35 particles with the Coulomb repulsion 1/r in a periodic 2D cell

35 identical classical particles lie in a periodic cell of area 35, which is a square. They and their images interact by v(r) = 1/r, in a uniform neutralizing background. Enclose e₀, the least value of the energy per particle e.

Bounds, including those on the frustration, are rounded outwards (lower ones down, upper ones up) after allowing for numerical error, which can move even a round value. Gaps come from the printed bounds.

The edges are 5.916, 5.916, and the wave exp(2πik·x) with indices (n₁ n₂) has k² = q/35, where q = n₁² + n₂². Take Ewald's split v = s + w with s = erfc(√π r)/r, and let a hat denote the Fourier transform. Then e = b + ½ Σ s(r) + ½ Σ m ŵ(k). The first sum is over a particle's partners and images, averaged over particles, and the second over k ≠ 0, with m = |Σ exp(2πik·x)|²/1225. The constant is b = [−ŝ(0) − w(0)]/2 = −2. Both sums are nonnegative, so e₀ ≥ −2.0001.

A Bravais lattice fits if its reciprocal basis has integer indices with determinant ±35. The best found are:
basis | q | first three r (partners) | ½ Σ s | ½ Σ m ŵ | e, at most
(1 6) (6 1) | 37, 37 | 1.028 (4), 1.195 (2), 1.673 (2) | 0.02168 | 0.02168 | −1.95664
(3 −5) (4 5) | 34, 41 | 0.986 (2), 1.082 (2), 1.183 (2) | 0.022413 | 0.022413 | −1.95517
(2 −5) (7 0) | 29, 49 | 0.91 (2), 1.183 (2), 1.195 (2) | 0.0296 | 0.0296 | −1.9408
(1 5) (7 0) | 26, 49 | 0.862 (2), 1.183 (2), 1.32 (2) | 0.0390 | 0.0390 | −1.9220
None of 304 numerical descents beats the first.

Following Delsarte and Yudin, move a function g(x) = Σ g_k cos(2πk·x)/35 from the first sum to the second. Both stay nonnegative if g lies below s summed over images and g_k ≥ −ŵ(k), and the bound rises by [g₀ − g(0)]/2. Linear programs find g, and Taylor bounds on boxes prove the inequality. Gaps are relative to the 0.0434 between b and the upper bound. Unused waves have g_k = 0, so their ½ Σ m ŵ is dropped, which is listed for the best trial on the same scale. The relaxed (dual) optimum can give an unused wave an impossible m ≤ −0.002, and the first with k² < 5.5 is named.
q up to | waves | lower bound | gap | dropped | violated | seconds
10 | 36 | −1.9965 | 92% | 50% | m(3 2) = −0.53 | 0.09
20 | 68 | −1.9842 | 64% | 50% | m(4 3) = −0.24 | 0.1
37 | 120 | −1.9806 | 55% | 5.3% | m(5 5) = −0.049 | 0.2
74 | 240 | −1.96043 | 8.7% | under 0.1% | m(8 4) = −0.023 | 0.2
117 | 372 | −1.95997 | 7.7% | under 0.1% | m(11 0) = −0.012 | 0.6
173 | 552 | −1.95994 | 7.6% | under 0.1% | m(13 3) = −0.040 | 0.3
So −1.95994 ≤ e₀ ≤ −1.95664.

Some waves of the best certificate, with m averaged over those related by symmetry (uncertified; 0 means zero within the solvers' tolerance):
indices | number | q | k | ŵ | ŵ + g_k | m, relaxed | m, trial
(1 0) | 4 | 1 | 0.169 | 3.97 | 4.03 | 0 | 0
(1 1) | 4 | 2 | 0.239 | 2.30 | 2.34 | 0 | 0
(2 0) | 4 | 4 | 0.338 | 1.17 | 1.20 | 0 | 0
(4 2) | 8 | 20 | 0.756 | 0.0769 | 0.0576 | 0 | 0
(4 3) | 8 | 25 | 0.845 | 0.0404 | 0.0222 | 0 | 0
(5 0) | 4 | 25 | 0.845 | 0.0404 | 0.0220 | 0 | 0
(5 1) | 8 | 26 | 0.862 | 0.0357 | 0.0179 | 0 | 0
(5 2) | 8 | 29 | 0.910 | 0.0247 | 0.00928 | 0 | 0
(4 4) | 4 | 32 | 0.956 | 0.0173 | 0.0038 | 0 | 0
(5 3) | 8 | 34 | 0.986 | 0.0137 | 0.0020 | 0 | 0
(6 0) | 4 | 36 | 1.014 | 0.0109 | 4.2×10⁻⁵ | 0 | 0
(6 1) | 8 | 37 | 1.028 | 0.00969 | 0 | 0.14 | 0.50
(6 2) | 8 | 40 | 1.069 | 0.00689 | 0 | 0.27 | 0
(5 4) | 8 | 41 | 1.082 | 0.00616 | 0 | 0.24 | 0
(6 3) | 8 | 45 | 1.134 | 0.00395 | 0 | 0.070 | 0
(7 0) | 4 | 49 | 1.183 | 0.00255 | 0 | 0.095 | 0
(5 5) | 4 | 50 | 1.195 | 0.00229 | 0.00043 | 0 | 0.50
(7 1) | 8 | 50 | 1.195 | 0.00229 | 0.00017 | 0 | 0
(6 4) | 8 | 52 | 1.219 | 0.00184 | 0.00090 | 0 | 0
(7 2) | 8 | 53 | 1.231 | 0.00166 | 0.00057 | 0 | 0
Over all waves, and from unrounded values, the trial's ½ Σ (ŵ + g_k) m is 25% of the gap, with 13% from (5 5), and its pairs' s − g is the rest.

The infinite triangular crystal has e = −1.960516. This cell provably frustrates it, by between 0.00057 and 0.0039 per particle.